How small can Po¹²⁺ be?

The polonium ion Po¹²⁺ has 72 electrons and a fixed nucleus, with H = Σᵢ(−½∇ᵢ² − 84/rᵢ) + W (continuum, nonrelativistic, atomic units), where W sums 1/rᵢⱼ over 2556 pairs. What do bounds on energies prove about ⟨Σrᵢ⟩, ⟨Σrᵢ²⟩ and ⟨Σ1/rᵢ²⟩ in an exact ground state, of energy E?

Bounds are rounded outwards (lower ones down, upper ones up), as are the two percentages that pin ⟨Σ1/rᵢ²⟩. The gap and percentages come from the printed numbers.

The Hartree–Fock determinant [Xe] 4f¹⁴ 5d⁴ ⁵D gives E ≤ −20633. So for an observable A and any number t, a lower bound L on H + tA gives, in the ground state, t⟨A⟩ ≥ L − E ≥ L + 20633. Smearing the 72 electrons to Gaussians of width s lowers their repulsion, and their difference from a screening charge (charges q shaped like exp(−r²/a²)) has a positive Coulomb energy. Dropping that square gives Onsager's inequality W ≥ Σᵢu(rᵢ) − D, with u(r) = maxₛ[Σq erf(r/√(a² + s²))/r − 1/(√(2π)s)] and D = ΣΣqq′/√(π(a² + a′²)). That leaves independent electrons, whose lowest levels we add up. At t = 0, (q, a) = (3.7, 0.025), (14, 0.09), (31.8, 0.27), (22.3, 0.66) gives D ≤ 7554.46 (the unrounded sum of self-energies near 218, 869, 1494, 301 and cross terms near 626, 490, 141, 1765, 529, 1122). At a few radii, with one term for each Gaussian and the smeared electron's self-energy last, adding the terms as rounded:

r | best s | u(r) | screened charge 84 − ru
0.01 | 0.013 | 142 + 173 + 133 + 38 − 31 = 455 | 79.5
0.03 | 0.017 | 104 + 167 + 132 + 38 − 23 = 418 | 71.5
0.1 | 0.037 | 36.9 + 119.5 + 126.0 + 37.8 − 10.8 = 309.4 | 53.1
0.3 | 0.087 | 12.3 + 46.6 + 91.7 + 35.4 − 4.6 = 181.4 | 29.6
1 | 0.32 | 3.70 + 14.00 + 31.78 + 21.10 − 1.25 = 69.33 | 14.7
3 | 1.3 | 1.23 + 4.66 + 10.59 + 7.41 − 0.31 = 23.58 | 13.3

Lower bounds on the filled levels of −½∇² − 84/r + u are 1s² −3087.79, 2s² −534.68, 2p⁶ −517.29, 3s² −136.82, 3p⁶ −128.15, 3d¹⁰ −111.59, 4s² −38.42, 4p⁶ −34.49, 4d¹⁰ −27.09, 4f¹⁴ −16.93, 5s² −13.32, 5p⁶ −11.82, 5d⁴ −9.20, so E ≥ −13433.18 − 7554.46 ≥ −20988. That gap, 355 or 1.7% of the upper bound's size, gets divided by t, so t can't be small, while a large t distorts the atom.

The virial theorem puts the kinetic energy at T ≤ 20988. Hardy's inequality gives ⟨Σ1/rᵢ²⟩ ≤ 8T ≤ 167904. Filling oscillator shells, 2 × 1.5 + 6 × 2.5 + 12 × 3.5 + 20 × 4.5 + 30 × 5.5 + 2 × 6.5 = 328, gives ⟨Σrᵢ²⟩ ≥ 328²/2T ≥ 2.5. Filling hydrogenic ones gives ⟨Σ1/rᵢ⟩ ≤ 2√((2/2 + 8/8 + 18/18 + 32/32 + 12/50)T) ≤ 597, so ⟨Σrᵢ⟩ ≥ 72²/597 ≥ 8.6. Adding tA to the one-electron potential, and refitting the screening, gives, around the best t:

A | t | L | ⟨A⟩
Σ1/rᵢ² | −0.015 | −21588 | ≤ 63667
Σ1/rᵢ² | −0.03 | −22280 | ≤ 54900
Σ1/rᵢ² | −0.07 | −24894 | ≤ 60872
Σ1/rᵢ² | 0.03 | −19989 | ≥ 21466
Σ1/rᵢ² | 0.07 | −18936 | ≥ 24242
Σ1/rᵢ² | 0.15 | −17386 | ≥ 21646
Σrᵢ | 70 | −19322 | ≥ 18.7
Σrᵢ | 150 | −17663 | ≥ 19.8
Σrᵢ | 300 | −14921 | ≥ 19.0
Σrᵢ² | 70 | −20172 | ≥ 6.5
Σrᵢ² | 150 | −19479 | ≥ 7.6
Σrᵢ² | 300 | −18483 | ≥ 7.1

With the term 150r², (q, a) = (1.8, 0.018), (6.2, 0.051), (16.3, 0.13), (47.5, 0.33) gives D ≤ 8967.44 and, per electron, the lower bounds 1s² −3054.72, 2s² −502.66, 2p⁶ −485.14, 3s² −105.17, 3p⁶ −96.57, 3d¹⁰ −80.12, 4s² 1.20, 4p⁶ 5.02, 4d¹⁰ 11.93, 4f¹⁴ 20.38, 5s² 53.26, 5p⁶ 55.07, 5g⁴ 57.87, so H + tA ≥ −10511.00 − 8967.44 ≥ −19479. Hence ⟨Σrᵢ²⟩ ≥ (−19479 + 20633)/150 ≥ 7.6. Compared with t = 0, this filling has 4 more in 5g, with 4 fewer in 5d.

With the term 150r, (q, a) = (2.5, 0.021), (10.1, 0.067), (25.7, 0.19), (33.4, 0.37) gives D ≤ 9149.88 and, per electron, the lower bounds 1s² −3043.63, 2s² −485.33, 2p⁶ −468.81, 3s² −79.76, 3p⁶ −71.85, 3d¹⁰ −56.96, 4s² 33.93, 4p⁶ 37.53, 4d¹⁰ 44.00, 4f¹⁴ 51.79, 5s² 85.99, 5p⁶ 87.72, 5d⁴ 90.51, so H + tA ≥ −8512.56 − 9149.88 ≥ −17663. Hence ⟨Σrᵢ⟩ ≥ (−17663 + 20633)/150 ≥ 19.8.

The term −0.03/r² lowers the effective l of s states to √(¼ − 0.06) − ½ = −0.064. Then (q, a) = (3.3, 0.022), (13.8, 0.085), (30.5, 0.26), (23.9, 0.62) gives D ≤ 7604.57 and, per electron, the lower bounds 1s² −3577.27, 2s² −586.05, 2p⁶ −531.30, 3s² −148.39, 3p⁶ −131.25, 3d¹⁰ −113.03, 4s² −41.41, 4p⁶ −35.25, 4d¹⁰ −27.42, 4f¹⁴ −17.10, 5s² −14.15, 5p⁶ −12.09, 5d⁴ −9.37, so H + tA ≥ −14675.26 − 7604.57 ≥ −22280. Hence ⟨Σ1/rᵢ²⟩ ≤ (−22280 + 20633)/(−0.03) ≤ 54900.

For comparison, per electron in the determinant's (not canonical) orbitals:

subshell | ⟨1/r²⟩ | ⟨r⟩ | ⟨r²⟩
1s | 13958 | 0.0180 | 0.000433
2s | 1571 | 0.0756 | 0.00670
2p | 525 | 0.0638 | 0.00493
3s | 362 | 0.190 | 0.0409
3p | 121 | 0.180 | 0.0375
3d | 70.7 | 0.157 | 0.0287
4s | 94.3 | 0.411 | 0.190
4p | 31.3 | 0.413 | 0.193
4d | 17.2 | 0.415 | 0.198
4f | 10.1 | 0.415 | 0.203
5s | 22.6 | 0.869 | 0.840
5p | 7.36 | 0.910 | 0.923
5d | 3.69 | 1.01 | 1.14
sum over all 72 | 37159 | 28.1 | 18.8

So ⟨Σ1/rᵢ²⟩, of which 1s supplies 75%, is pinned between 65% and 148% of the determinant's value. The bound on ⟨Σrᵢ⟩ reaches 70% (from T alone, 31%), and that on ⟨Σrᵢ²⟩, of which 5p supplies 29%, reaches 40% (from T alone, 13%). Neither gets an upper bound, since for t < 0 the energy is unbounded below.